Building the Kantorovich potential of three electrons on 10 sites of a simple cubic lattice

A finite lattice model has three electrons, at most one per site. The sites are A (0,2,0), B (0,0,1), C (0,1,1), D (1,1,1), E (0,2,1), F (0,0,2), G (1,0,2), H (2,0,2), J (0,1,2), K (1,1,2). The Coulomb pair energy 36/r is rounded to w = 36, 25, 21, 18, 16, 15, 13, 12, 10 at squared distances r² = 1, 2, 3, 4, 5, 6, 8, 9, 12. The mean occupations are ρ = A 0.45, B 0.45, C 0.15, D 0.2, E 0.45, F 0.25, G 0.15, H 0.4, J 0.2, K 0.3. A plan is a mixture of configurations (lists of occupied sites) with these means, and V is the least mean repulsion of any plan. No quantum state with these occupations has less.

The pair energies are
   B  C  D  E  F  G  H  J  K
A 16 25 21 36 13 12 10 16 15
B    36 25 18 36 25 16 25 21
C       36 36 25 21 15 36 25
D          25 21 25 21 25 36
E             16 15 12 25 21
F                36 18 36 25
G                   36 25 36
H                      16 25
J                         36

Given any potential u on the sites, call a configuration's repulsion minus its sum of u its net energy. If c is the lowest of the 120 net energies, averaging gives V ≥ c + Σ u_i ρ_i. Start from the Hartree potential Σ_{j≠i} w_ij ρ_j, rounded: u = A 48, B 56, C 81, D 71, E 57, F 65, G 71, H 44, J 70, K 65. The lowest is ACG, with c = 58 − 48 − 81 − 71 = −142, so V ≥ −142 + 176.8 = 34.8.

If every lowest configuration has at most k electrons in a set S, but ρ(S) > k, raising u on S by δ gains δ(ρ(S) − k), until a fuller configuration ties. Each step scans many sets for an S with a large gain. It lists the configurations that are lowest, then one that ties with them soonest and its present net energy.
1. S = ABEHK has ρ = 2.05 but gets 1 from ACG. BEK has 3 there, at 60 − 56 − 57 − 65 = −118, so δ = 24/2 = 12. Now u = (60, 68, 81, 71, 69, 65, 71, 56, 70, 77), c = −154, V ≥ 47.4.
2. S = DFHJ has ρ = 1.05 but gets none from ACG, BEK. AFK has 1 there, at 53 − 60 − 65 − 77 = −149, so δ = 5. Now u = (60, 68, 81, 76, 69, 70, 71, 61, 75, 77), c = −154, V ≥ 52.65.
3. S = BDGH has ρ = 1.2 but gets at most 1 from ACG, AFK, AHJ, BEK, CFH, CHK, EFH, EFK. BEH has 2 there, at 46 − 68 − 69 − 61 = −152, so δ = 2. Now u = (60, 70, 81, 78, 69, 70, 73, 63, 75, 77), c = −156, V ≥ 53.05.
4. S = ABDF has ρ = 1.35 but gets at most 1 from ACG, AHJ, BEH, BEK, CFH, CHK, EFH. ABK has 2 there, at 52 − 60 − 70 − 77 = −155, so δ = 1. Now u = (61, 71, 81, 79, 69, 71, 73, 63, 75, 77), c = −157, V ≥ 53.4.
5. S = BFGJ has ρ = 1.05 but gets 1 from ABK, ACG, AHJ, BEH, BEK, CFH, DEF, EFH. AGJ has 2 there, at 53 − 61 − 73 − 75 = −156, so δ = 1. Now u = (61, 72, 81, 79, 69, 72, 74, 63, 76, 77), c = −158, V ≥ 53.45.
6. S = DGHK has ρ = 1.05 but gets 1 from ABK, ACG, AGJ, AHJ, BEH, BEK, CFH, DEF, EFH. DEG has 2 there, at 65 − 79 − 69 − 74 = −157, so δ = 1. Now u = (61, 72, 81, 80, 69, 72, 75, 64, 76, 78), c = −159, V ≥ 53.5.

The lowest configurations can now be mixed into ρ, and such a plan attains the bound:
probability | configuration | repulsion | sum of u
0.2 | ABK | 16 + 15 + 21 = 52 | 211
0.15 | AHJ | 10 + 16 + 16 = 42 | 201
0.15 | BEH | 18 + 16 + 12 = 46 | 205
0.15 | DEF | 25 + 21 + 16 = 62 | 221
0.1 | BEK | 18 + 21 + 21 = 60 | 219
0.1 | CFH | 25 + 15 + 18 = 58 | 217
0.05 | ACG | 25 + 12 + 21 = 58 | 217
0.05 | AGJ | 12 + 16 + 25 = 53 | 212
0.05 | DEG | 25 + 25 + 15 = 65 | 224
Hence V = 0.2·52 + 0.15·42 + 0.15·46 + 0.15·62 + 0.1·60 + 0.1·58 + 0.05·58 + 0.05·53 + 0.05·65 = 53.5, which is 34.94 below the mean field, Σ_{i<j} w_ij ρ_i ρ_j = 88.44. Relative to that 34.94, the gap was 54% initially, 17% after step 1, 1.3% after step 3 and 0.14% after step 5.

An error in the potential leaves the bound valid, at this price:
change | a lowest configuration | change in c | change in Σ u_i ρ_i | loss
u_A + 5 | ABK | −5 | 2.25 | 2.75
u_A − 5 | BEH | 0 | −2.25 | 2.25
u_E + 5 | BEH | −5 | 2.25 | 2.75
u_E − 5 | ABK | 0 | −2.25 | 2.25
u_K + 5 | ABK | −5 | 1.5 | 3.5
u_K − 5 | ACG | 0 | −1.5 | 1.5
u_D + 5 | DEF | −5 | 1 | 4
u_D − 5 | ABK | 0 | −1 | 1